Anticommuting sets for a cluster–Ising model on a strip of four triangles

Each site has a spin ½ with Pauli matrices X, Y, Z, and a string is a product of these. Enclose the lowest eigenvalue E₀ of
  (a) H = −4X₁Z₂Z₃ − 2Z₁X₂Z₃Z₄ − Z₁Z₂X₃Z₄Z₅ − 4Z₂Z₃X₄Z₅Z₆ − Z₃Z₄X₅Z₆ − 4Z₄Z₅X₆ − Y₁Y₂ − 4Y₁Y₃ − Y₂Y₃ − Y₂Y₄ − Y₃Y₄ − Y₃Y₅ − Y₄Y₅ − Y₄Y₆ − Y₅Y₆
  (b) H = −2X₁Z₂Z₃ − Z₁X₂Z₃Z₄ − Z₁Z₂X₃Z₄Z₅ − Z₂Z₃X₄Z₅Z₆ − Z₃Z₄X₅Z₆ − 2Z₄Z₅X₆ − Z₁Z₂ − 2Z₁Z₃ − Z₂Z₃ − 2Z₂Z₄ − 2Z₃Z₄ − 2Z₃Z₅ − Z₄Z₅ − 2Z₄Z₆ − Z₅Z₆

Bounds are rounded outwards (lower ones down, upper ones up). Percentages come from the rounded numbers as printed.

(a) Giving each term its own lowest eigenvalue, E₀ ≥ −28. These terms anticommute:
  X₁Z₂Z₃ with Y₂Y₄, Y₃Y₄, Y₃Y₅
  Z₁X₂Z₃Z₄ with Y₃Y₅, Y₄Y₅, Y₄Y₆
  Z₁Z₂X₃Z₄Z₅ with Y₄Y₆, Y₅Y₆
  Z₂Z₃X₄Z₅Z₆ with Y₁Y₂, Y₁Y₃
  Z₃Z₄X₅Z₆ with Y₁Y₃, Y₂Y₃, Y₂Y₄
  Z₄Z₅X₆ with Y₂Y₄, Y₃Y₄, Y₃Y₅
A sum Σ aP of mutually anticommuting strings squares to Σ a², so it is at least −√(Σ a²). Splitting the terms into such groups,
  −4X₁Z₂Z₃ − Y₂Y₄ ≥ −√(16 + 1) = −√17
  −4Y₁Y₃ − 4Z₂Z₃X₄Z₅Z₆ ≥ −√(16 + 16) = −4√2
  −Y₂Y₃ − Z₃Z₄X₅Z₆ ≥ −√(1 + 1) = −√2
  −2Z₁X₂Z₃Z₄ − Y₃Y₅ ≥ −√(4 + 1) = −√5
  −Y₃Y₄ − 4Z₄Z₅X₆ ≥ −√(1 + 16) = −√17
  −Z₁Z₂X₃Z₄Z₅ − Y₄Y₆ ≥ −√(1 + 1) = −√2
  −Y₁Y₂ − Y₄Y₅ − Y₅Y₆ ≥ −3 (term by term)
and E₀ ≥ −3 − 6√2 − √5 − 2√17 ≥ −21.9676.

Putting a = ⟨P⟩ gives Σ⟨P⟩² ≤ 1 on any such set. These inequalities can be added with weights, even where the sets overlap. The weighted sets
  2 × {X₁Z₂Z₃, Y₃Y₄}
  1 × {X₁Z₂Z₃, Y₃Y₅}
  1 × {Z₁X₂Z₃Z₄, Y₄Y₅}
  2 × {Z₄Z₅X₆, Y₂Y₄}
  1 × {Z₄Z₅X₆, Y₃Y₅}
  1 × {Z₃Z₄X₅Z₆, Y₂Y₃}
  1 × {Z₂Z₃X₄Z₅Z₆, Y₁Y₂}
  4 × {Z₂Z₃X₄Z₅Z₆, Y₁Y₃}
  1 × {Z₁X₂Z₃Z₄, Y₄Y₆}
  1 × {Z₁Z₂X₃Z₄Z₅, Y₅Y₆}
add up to 3⟨X₁Z₂Z₃⟩² + 2⟨Z₁X₂Z₃Z₄⟩² + ⟨Z₁Z₂X₃Z₄Z₅⟩² + 5⟨Z₂Z₃X₄Z₅Z₆⟩² + ⟨Z₃Z₄X₅Z₆⟩² + 3⟨Z₄Z₅X₆⟩² + ⟨Y₁Y₂⟩² + 4⟨Y₁Y₃⟩² + ⟨Y₂Y₃⟩² + 2⟨Y₂Y₄⟩² + 2⟨Y₃Y₄⟩² + 2⟨Y₃Y₅⟩² + ⟨Y₄Y₅⟩² + ⟨Y₄Y₆⟩² + ⟨Y₅Y₆⟩² ≤ 15. By Cauchy–Schwarz, with each squared coupling divided by its coefficient in that sum,
  ⟨H⟩² ≤ 15·(16/3 + 4/2 + 1 + 16/5 + 1 + 16/3 + 1 + 16/4 + 1 + 1/2 + 1/2 + 1/2 + 1 + 1 + 1) = 851/2,
so E₀ ≥ −√1702/2 ≥ −20.6277.

For an upper bound, start from the state with Y₁Y₂ = X₁Z₂Z₃ = Y₁Y₃ = Z₁X₂Z₃Z₄ = Z₄Z₅X₆ = Y₅Y₆ = 1. With c = cos θ and s = sin θ, U = exp(iθG/2) has U†PU = cP + i·sPG if P anticommutes with G. Apply U in turn for
  G = Y₁X₂Z₃X₄Z₅Z₆, c₁ = 4/5, s₁ = −3/5
  G = Z₁X₂Z₃X₄Y₆, c₂ = 21/29, s₂ = 20/29
  G = Y₃X₄Z₅X₆, c₃ = 24/25, s₃ = 7/25
  G = Z₁Z₂X₃Z₄X₅Y₆, c₄ = 4/5, s₄ = −3/5
Only products of the fixed strings have nonzero means in the starting state, so ⟨X₁Z₂Z₃⟩ = ⟨Z₄Z₅X₆⟩ = c₃ = 24/25, ⟨Z₁X₂Z₃Z₄⟩ = c₂ = 21/29, ⟨Z₁Z₂X₃Z₄Z₅⟩ = −s₄ = 3/5, ⟨Z₂Z₃X₄Z₅Z₆⟩ = −s₁ = 3/5, ⟨Z₃Z₄X₅Z₆⟩ = 0, ⟨Y₁Y₂⟩ = ⟨Y₁Y₃⟩ = c₁ = 4/5, ⟨Y₂Y₃⟩ = 1, ⟨Y₂Y₄⟩ = ⟨Y₃Y₄⟩ = s₃ = 7/25, ⟨Y₃Y₅⟩ = s₂s₃ = 28/145, ⟨Y₄Y₅⟩ = s₂ = 20/29, ⟨Y₄Y₆⟩ = s₂c₄ = 16/29, ⟨Y₅Y₆⟩ = c₄ = 4/5. This gives ⟨H⟩ = −4·(24/25) − 2·(21/29) − 3/5 − 4·(3/5) − 4·(24/25) − 4/5 − 4·(4/5) − 1 − 7/25 − 7/25 − 28/145 − 20/29 − 16/29 − 4/5 ≤ −19.9227.

Hence −20.6277 ≤ E₀ ≤ −19.9227, a gap of 3.5% of the trial energy's depth below the spectrum's mean (at 0). Numerically (uncertified) E₀ ≈ −20.1509, so the lower bound has 68% of the slack. In the numerical ground state the sets have Σ⟨P⟩² ≈ 1.00, 0.97, 0.99, 0.99, 0.97, 0.97, 0.97, 0.98, 0.90, 0.99. Equality in the bound would need, among other things, ⟨Z₃Z₄X₅Z₆⟩ ≈ 0.73, ⟨Z₁Z₂X₃Z₄Z₅⟩ ≈ 0.73 and ⟨Y₃Y₅⟩ ≈ 0.36, where that state has 0.32, 0.53 and 0.26.

(b) Term by term, E₀ ≥ −22. These terms anticommute:
  X₁Z₂Z₃ with Z₁Z₂, Z₁Z₃
  Z₁X₂Z₃Z₄ with Z₁Z₂, Z₂Z₃, Z₂Z₄
  Z₁Z₂X₃Z₄Z₅ with Z₁Z₃, Z₂Z₃, Z₃Z₄, Z₃Z₅
  Z₂Z₃X₄Z₅Z₆ with Z₂Z₄, Z₃Z₄, Z₄Z₅, Z₄Z₆
  Z₃Z₄X₅Z₆ with Z₃Z₅, Z₄Z₅, Z₅Z₆
  Z₄Z₅X₆ with Z₄Z₆, Z₅Z₆
Grouping the terms,
  −2Z₁Z₃ − 2X₁Z₂Z₃ ≥ −√(4 + 4) = −2√2
  −2Z₂Z₄ − Z₁X₂Z₃Z₄ ≥ −√(4 + 1) = −√5
  −2Z₃Z₄ − Z₁Z₂X₃Z₄Z₅ ≥ −√(4 + 1) = −√5
  −2Z₃Z₅ − Z₃Z₄X₅Z₆ ≥ −√(4 + 1) = −√5
  −Z₄Z₅ − Z₂Z₃X₄Z₅Z₆ ≥ −√(1 + 1) = −√2
  −2Z₄Z₅X₆ − 2Z₄Z₆ ≥ −√(4 + 4) = −2√2
  −Z₁Z₂ − Z₂Z₃ − Z₅Z₆ ≥ −3 (term by term)
and E₀ ≥ −3 − 5√2 − 3√5 ≥ −16.7793.

The weighted sets
  1 × {X₁Z₂Z₃, Z₁Z₂}
  2 × {X₁Z₂Z₃, Z₁Z₃}
  1 × {Z₁X₂Z₃Z₄, Z₂Z₃}
  1 × {Z₁X₂Z₃Z₄, Z₂Z₄}
  2 × {Z₁Z₂X₃Z₄Z₅, Z₃Z₄}
  2 × {Z₄Z₅X₆, Z₄Z₆}
  2 × {Z₃Z₄X₅Z₆, Z₃Z₅}
  1 × {Z₄Z₅X₆, Z₅Z₆}
  1 × {Z₂Z₃X₄Z₅Z₆, Z₂Z₄}
  1 × {Z₂Z₃X₄Z₅Z₆, Z₄Z₅}
add up to 3⟨X₁Z₂Z₃⟩² + 2⟨Z₁X₂Z₃Z₄⟩² + 2⟨Z₁Z₂X₃Z₄Z₅⟩² + 2⟨Z₂Z₃X₄Z₅Z₆⟩² + 2⟨Z₃Z₄X₅Z₆⟩² + 3⟨Z₄Z₅X₆⟩² + ⟨Z₁Z₂⟩² + 2⟨Z₁Z₃⟩² + ⟨Z₂Z₃⟩² + 2⟨Z₂Z₄⟩² + 2⟨Z₃Z₄⟩² + 2⟨Z₃Z₅⟩² + ⟨Z₄Z₅⟩² + 2⟨Z₄Z₆⟩² + ⟨Z₅Z₆⟩² ≤ 14. By Cauchy–Schwarz,
  ⟨H⟩² ≤ 14·(4/3 + 1/2 + 1/2 + 1/2 + 1/2 + 4/3 + 1 + 4/2 + 1 + 4/2 + 4/2 + 4/2 + 1 + 4/2 + 1) = 784/3,
so E₀ ≥ −28√3/3 ≥ −16.1659.

For an upper bound, start from the uniform mixture with X₁Z₂Z₃ = Z₂Z₄ = Z₃Z₄ = Z₃Z₅ = Z₄Z₅X₆ = 1. Apply U in turn for
  G = Z₄Y₆, c₁ = 3/5, s₁ = 4/5
  G = Y₁Z₃, c₂ = 3/5, s₂ = 4/5
  G = Z₁Y₂Z₃, c₃ = 24/25, s₃ = −7/25
  G = Z₄Y₅Z₆, c₄ = 24/25, s₄ = −7/25
Then ⟨X₁Z₂Z₃⟩ = c₂ = 3/5, ⟨Z₁X₂Z₃Z₄⟩ = −s₃ = 7/25, ⟨Z₁Z₂X₃Z₄Z₅⟩ = ⟨Z₂Z₃X₄Z₅Z₆⟩ = 0, ⟨Z₃Z₄X₅Z₆⟩ = −s₄ = 7/25, ⟨Z₄Z₅X₆⟩ = c₁ = 3/5, ⟨Z₁Z₂⟩ = s₂c₃ = 96/125, ⟨Z₁Z₃⟩ = s₂ = 4/5, ⟨Z₂Z₃⟩ = ⟨Z₂Z₄⟩ = c₃ = 24/25, ⟨Z₃Z₄⟩ = 1, ⟨Z₃Z₅⟩ = ⟨Z₄Z₅⟩ = c₄ = 24/25, ⟨Z₄Z₆⟩ = s₁ = 4/5, ⟨Z₅Z₆⟩ = s₁c₄ = 96/125. This gives ⟨H⟩ = −2·(3/5) − 7/25 − 7/25 − 2·(3/5) − 96/125 − 2·(4/5) − 24/25 − 2·(24/25) − 2 − 2·(24/25) − 24/25 − 2·(4/5) − 96/125 = −15.456.

Hence −16.1659 ≤ E₀ ≤ −15.456, a gap of 4.6% of the trial energy's depth below the spectrum's mean (at 0). Numerically E₀ ≈ −15.6383, so the lower bound has 74% of the slack. In the ground state the sets have Σ⟨P⟩² ≈ 0.96, 0.99, 0.97, 0.98, 0.97, 0.99, 0.98, 0.96, 0.93, 0.93. Equality in the bound would need, among other things, ⟨Z₁Z₂X₃Z₄Z₅⟩ ≈ 0.43, ⟨Z₂Z₃X₄Z₅Z₆⟩ ≈ 0.43 and ⟨Z₁X₂Z₃Z₄⟩ ≈ 0.43, where that state has 0.17, 0.17 and 0.27.